13 repelling beads joined by 18 springs

Classical beads a to m move in a plane. Each of the springs ab, al, am, bc, cd, cg, ch, de, ef, el, fg, gh, gk, hi, hm, ij, jk, jl has the energy r²/2, and each of the 78 pairs of beads adds 1/r, r being their distance. Springs can cross. Enclose the lowest energy E₀.

Bounds are rounded outwards (lower ones down, upper ones up), the best c down, and energies in other dimensions up. Unless stated otherwise, gaps come from the printed bounds.

For any w > 0, 1/r ≥ m(w) − wr²/2 with m = (3/2)w^(1/3), and equality at w = 1/r³. Giving each pair a weight w leaves Σ m(w) plus a quadratic form in the positions, with the matrix Ω = L − L(w), where L is the springs' graph Laplacian and L(w) that of the weights. So Ω ⪰ 0 proves E₀ ≥ Σ m(w).

Equal weights. The degrees are 3, 2, 4, 2, 3, 2, 4, 4, 2, 3, 2, 3, 2, and det(λ − L) = λ(λ − 2)(λ³ − 10λ² + 30λ − 26)(λ⁴ − 12λ³ + 47λ² − 68λ + 31)². Its lowest nonzero root, 0.878, must cover the eigenvalue 13w of L(w), so w = 0.06753 (rounded down) and E₀ ≥ 47.64.

Paths. There are 18, 33, 27 pairs at graph distances D = 1, 2, 3. Try w = c/D³. By Cauchy–Schwarz a pair's r² is at most D times the sum of r² along a shortest path, so it loads each spring there by c/D², shared equally among such paths. The loads, divided by c, are
al el jl: 1 + 4/4 + 7/9 = 2.7778
bc cd fg gk hi hm: 1 + 4/4 + 5/9 = 2.5556
cg ch gh: 1 + 4/4 + 4/9 = 2.4444
ab am de ef ij jk: 1 + 3/4 + 3/9 = 2.0833
Loads up to 1 keep Ω ⪰ 0, so c ≈ 0.3600. The unrounded c gives m ≈ 1.0671, 0.5335, 0.3557 and E₀ ≥ 46.41. Testing Ω directly allows c = 0.5076, for 52.05.

Free weights. E is convex in the Gram matrix of the beads, so its minimum in 12 dimensions is easy to find, and its unrounded distances give the best w, here rounded down.
pairs | D | r | w | m | r in 2D
ab am de ef ij jk | 1 | 1.293 | 0.462 | 1.1596 | 1.13
al el jl | 1 | 1.607 | 0.24 | 0.9322 | 1.74
bc cd fg gk hi hm | 1 | 1.441 | 0.334 | 1.0407 | 1.38
cg ch gh | 1 | 1.440 | 0.335 | 1.0418 | 1.80
ac ah ce eg gj hj | 2 | 2.013 | 0.122 | 0.7440 | 1.51
ae aj ej | 2 | 2.633 | 0.0547 | 0.5694 | 3.01
bd fk im | 2 | 2.063 | 0.113 | 0.7252 | 2.13
bg ci ck dh fh gm | 2 | 2.762 | 0.0474 | 0.5429 | 3.13
bh cf cm dg gi hk | 2 | 2.158 | 0.0995 | 0.6951 | 2.44
bl dl fl il kl lm | 2 | 2.405 | 0.0719 | 0.6237 | 2.19
bm df ik | 2 | 1.793 | 0.173 | 0.8358 | 2.25
ad ai be ek fj jm | 3 | 2.665 | 0.0528 | 0.5627 | 2.77
af ak bj dj ei em | 3 | 3.439 | 0.0245 | 0.4357 | 3.80
ag cj eh | 3 | 2.801 | 0.0455 | 0.5355 | 2.77
bf bi dk dm fi km | 3 | 3.343 | 0.0267 | 0.4483 | 3.79
bk di fm | 3 | 3.856 | 0.0174 | 0.3887 | 4.38
cl gl hl | 3 | 2.207 | 0.093 | 0.6796 | 1.04
Ω has the diagonal 1.283, 0.551, 1.986, 0.551, 1.283, 0.551, 1.986, 1.986, 0.551, 1.283, 0.551, 1.57, 0.551, and exact elimination finds only the positive pivots 1.28, 0.325, 0.812, 0.280, 0.492, 0.203, 0.642, 0.383, 0.175, 0.04, 0.004, 0.004. So E₀ ≥ 54.64. Weights of 14 digits (0.01 s) give 54.67, and with the best of 150 descents in 2D,
54.67 ≤ E₀ ≤ 56.78.

Relative to the upper bound, the gap is 16% with equal weights, 18% with paths, 8.3% with the best c and 3.7% with free weights. The relaxed optimum spans 3 dimensions (numerically), with Σx² = 15.7, 15.7, 5.25 along its principal axes. The trial has Σx² = 20.5, 20.5. Of the gap, from unrounded values, 1.3% is the quadratic form Ω, and the tangents lose 98.7%, led by the rows of cl (47.7%), ac (16.0%) and cg (8.0%). The best energies found in 1D (85.05) and in 3D (54.68) obey the same bound.